The transverse-field Ising model on a triangulated polyhedron with 10 vertices, at Γ = 4

With Pauli matrices on 10 sites, H = C − Γ Σ Xᵢ and C = Σ J ZᵢZⱼ over 24 bonds:
J = 2 on 2–4, 2–5, 2–8, 4–5, 4–8, 5–7, 5–10, 7–8, 7–10, 8–10
J = 1 on 2–7, 4–10
J = −1 on 1–2, 1–4, 1–5, 2–3, 3–4, 3–8, 5–6, 6–7, 6–10, 7–9, 8–9, 9–10
Bound the lowest energy E₀.

Bounds are rounded outwards (lower ones down, upper ones up), and the values g(b) are rounded down before they are summed. Errors come from the printed bounds.

C is least, −14, in 2 configurations, such as {5,8} down, which frustrates 1–5, 2–4, 2–7, 3–8, 4–10, 5–6, 7–10, 8–9. So −14 − 10×4 = −54 ≤ E₀ ≤ −40, the energy with every X = 1. Give each site half of its bonds' energy, of size at most ½Σ|J|. Xᵢ anticommutes with that, so E₀ ≥ −4×√(4² + 1.5²) − 4×√(4² + 4.5²) − 2×√(4² + 5²) ≥ −53.978. That ignores frustration. Sharing out only 0.45C, and bounding the rest by C's minimum, E₀ ≥ −0.55×14 − 4×√(4² + 0.675²) − 4×√(4² + 2.025²) − 2×√(4² + 2.25²) ≥ −51.039.

No off-diagonal element is positive, so E₀ ≥ min Hψ/ψ over configurations, for any ψ > 0 (Barta). Take ψ = r^(C/2) with r = 0.91. If flipping site i raises C by 2bᵢ, then Hψ/ψ = Σ g(bᵢ) with g(b) = −b/2 − 4×0.91ᵇ, which is at least −6.558 at b = 10, −6.212 at 9, −5.882 at 8, −5.568 at 7, −5.272 at 6, −4.997 at 5, −4.743 at 4, −4.515 at 3, −4.313 at 2, −4.14 at 1, −4 at 0, −3.896 at −1, −3.831 at −2, −3.809 at −3, −3.834 at −4, −3.91 at −5, −4.044 at −6, −4.241 at −7, −4.507 at −8, −4.848 at −9, −5.272 at −10. The worst configuration at 7 of the 19 values of C:
C | configurations | down spins of the worst | Hψ/ψ
−14 | 2 | {5,8} | 2g(6) + 4g(3) + 4g(1) ≥ −45.164
−12 | 16 | {1,5,8} | g(8) + g(6) + 2g(3) + 5g(1) + g(−1) ≥ −44.78
−10 | 52 | {1,3,5,8} | 2g(8) + 2g(3) + 2g(1) + 4g(−1) ≥ −44.658
−2 | 116 | {4,5,7,8} | 2g(9) + 4g(−1) + 2g(−2) + 2g(−3) ≥ −43.288
4 | 80 | {1,2,3} | g(9) + 2g(3) + 2g(−1) + g(−3) + 2g(−4) + 2g(−5) ≥ −42.331
10 | 30 | {1,2,3,6} | g(9) + g(3) + 2g(−1) + g(−3) + g(−4) + 2g(−5) + g(−6) + g(−7) ≥ −42.267
34 | 2 | {1,3,6,9} | 4g(−3) + 4g(−9) + 2g(−10) ≥ −45.172
The other 12 values of C give at least −44.34, so Barta's bound is E₀ ≥ −45.172.

The eigenvector certifies −42.45824 ≤ E₀ ≤ −42.45823. It has mean X ≈ 0.95, and weight ≈ 0.0094 on the 2 minima of C. Optimized Barta and Rayleigh bounds, with sizes counted after symmetry, and errors from that upper end relative to the 2.45823 that it gains below −40:
  log ψ ∝ C (1 parameter): −45.161 (110%) and −42.397 (2.5%)
  a weight per bond (5 parameters): −44.098 (67%) and −42.411 (1.9%)
  + ZᵢZⱼ at distance 2 (11 parameters): −42.843 (16%) and −42.4570 (0.050%)
  + all ZᵢZⱼ (12 parameters): −42.770 (13%) and −42.4571 (0.046%)
  + any function of each bᵢ (27 parameters): −42.519 (2.5%) and −42.45813 (<0.01%)
Minimizing ⟨H⟩ subject only to ⟨O†O⟩ ≥ 0 needs no enumeration. It gives −42.586 (5.2%; 39 moments) with O spanned by 1 and single Paulis, −42.586 (5.2%; 94 moments) with bond ZZ too and −42.4595 (0.052%; 610 moments, 0.9 s) with all bond strings.

The two simple lower bounds at other fields, each retuned, with wC shared out among the sites and the rest bounded by C's minimum:
Γ | w | anticommutation ≥ | r | Barta ≥ | E₀ ≤
0.25 | 0.05 | −16.40 | 0.694 | −15.09 | −14.17
1 | 0.1 | −23.27 | 0.8042 | −19.84 | −16.83
3 | 0.35 | −41.79 | 0.8906 | −36.16 | −33.07
10 | 1 | −106.68 | 0.9565 | −102.61 | −101.14